Bounds on the charge gap of maleic anhydride in the Hubbard model

The molecule is C₄H₂O₃, with the SMILES O=C1C=CC(=O)O1. Its seven heavy atoms, numbered in that order, have one π orbital each, and the seven bonds are 1–2–3–4–5–6, 2–7 and 5–7. The Hamiltonian is H = −t Σ hᵢⱼ + Σ εᵢnᵢ + U Σ nᵢ↑nᵢ↓, where hᵢⱼ = Σσ (c†ᵢσ cⱼσ + h.c.) hops along a bond. Here t = 1 and U = 3, so energies are in units of t. The site energy εᵢ is −1 on oxygens 1 and 6, −3.5 on oxygen 7, and 0 elsewhere.

E(N) is the lowest energy of this finite lattice model with N π electrons and any spin. We bound Δ = E(9) + E(7) − 2E(8), the model's ionization energy less its electron affinity.

Bounds are rounded outwards (lower ones down, upper ones up). Differences and percentages come from the printed numbers.

The Hückel levels are −4.0825, −1.7321, −1.7081, −1, 0, 1.2906 and 1.7321, so eight free electrons close a shell below a gap of 1.0000. Atom by atom, the frontier orbitals are (0.50, 0, −0.50, −0.50, 0, 0.50, 0) at −1 and (0.41, −0.41, −0.41, 0.41, 0.41, −0.41, 0) at 0.

energy | N = 7 | N = 8 | N = 9 | second difference
free electrons | −16.0454 | −17.0454 | −17.0454 | 1.0000
least interaction energy | 0 | 3 | 6 | 0
best determinant found (upper bounds) | −10.548 | −9.811 | −7.928 | 1.146
Lanczos vector (upper bounds) | −11.155 | −10.487 | −8.520 | 1.299

The Lanczos vectors have spins 1/2, 0 and 1/2. To prove Δ > 0, lower bounds on E(7) and E(9) must add up to more than 2×(−10.487) = −20.974. For each N we minimize ⟨H⟩ over moments for which ⟨A†B⟩ is a positive semidefinite matrix and ⟨A†(Σnᵢ − N)⟩ = 0, averaging over the symmetry (1↔6, 2↔5, 3↔4), and verify the dual solution in interval arithmetic. For N = 7 and 9 every multiplet has a member with total Sᶻ = ½, so that is fixed too. Rung 0 draws A and B from 1, cᵢσ, nᵢ, nᵢ↑nᵢ↓, cᵢ↑cᵢ↓ and the spins Sᵢ, and each later rung adds a family, all together with adjoints, spin-rotated images and i ↔ j.

rung | added | most moments | seconds | E(7) ≥ | E(8) ≥ | E(9) ≥ | Δ ≥ | Δ ≤
0 | – | 159 | 0.4 | −13.847 | −13.565 | −10.942 | −3.815 | 7.455
1 | nᵢ↓cᵢ↑ on the 7 atoms | 225 | 0.5 | −11.639 | −10.831 | −8.854 | 0.481 | 1.987
2 | Sᶻᵢcⱼ↑ + S⁻ᵢcⱼ↓ on the 7 bonds | 460 | 1.6 | −11.346 | −10.635 | −8.652 | 0.976 | 1.595
3 | Sᶻᵢcₖ↑ + S⁻ᵢcₖ↓ on the 9 pairs i, k two bonds apart | 975 | 6.9 | −11.277 | −10.553 | −8.607 | 1.090 | 1.431
4 | nᵢcⱼ↑ on the 7 bonds | 1425 | 20 | −11.250 | −10.543 | −8.577 | 1.147 | 1.411
5 | c†ⱼ↓cᵢ↑cᵢ↓ on the 7 bonds | 1971 | 33 | −11.216 | −10.520 | −8.550 | 1.208 | 1.365
6 | c†ᵢσ cⱼσ′ and cᵢσ cⱼσ′ on the 7 bonds | 2165 | 51 | −11.214 | −10.519 | −8.549 | 1.211 | 1.363

Rung 1 is the first to prove Δ > 0. By the last, eight electrons are favoured over both 7 and 9 for every chemical potential between −10.487 + 11.214 = 0.727 and −8.549 + 10.487 = 1.938. From rung 3 on, the interaction provably widens the free gap of 1.0000. Rung 5 shows that the determinants' 1.146 is too low. The last brackets on the three energies are 0.059, 0.032 and 0.029 wide, which makes that on Δ 0.152 wide, or 12% of the trial states' |Δ|.

Rung 6 gives these bounds when it is told less about the sector.

rung 6 with | E(7) ≥ | E(8) ≥ | E(9) ≥ | Δ ≥ | Δ ≤
no condition on Sᶻ | −11.256 | −10.519 | −8.577 | 1.141 | 1.363
only ⟨Σnᵢ⟩ = N | −11.256 | −10.519 | −8.577 | 1.141 | 1.363

These are some of the last rung's uncertified moments, with the symmetry-averaged trial states' in brackets.

moment | N = 7 | N = 8 | N = 9
⟨n₁⟩ | 1.005 (1.003) | 1.173 (1.177) | 1.414 (1.417)
⟨n₂⟩ | 0.788 (0.781) | 0.922 (0.919) | 1.039 (1.036)
⟨n₃⟩ | 0.860 (0.865) | 0.991 (0.990) | 1.124 (1.124)
⟨n₇⟩ | 1.694 (1.700) | 1.827 (1.830) | 1.846 (1.846)
Σ⟨nᵢ↑nᵢ↓⟩ | 1.224 (1.256) | 1.760 (1.779) | 2.544 (2.565)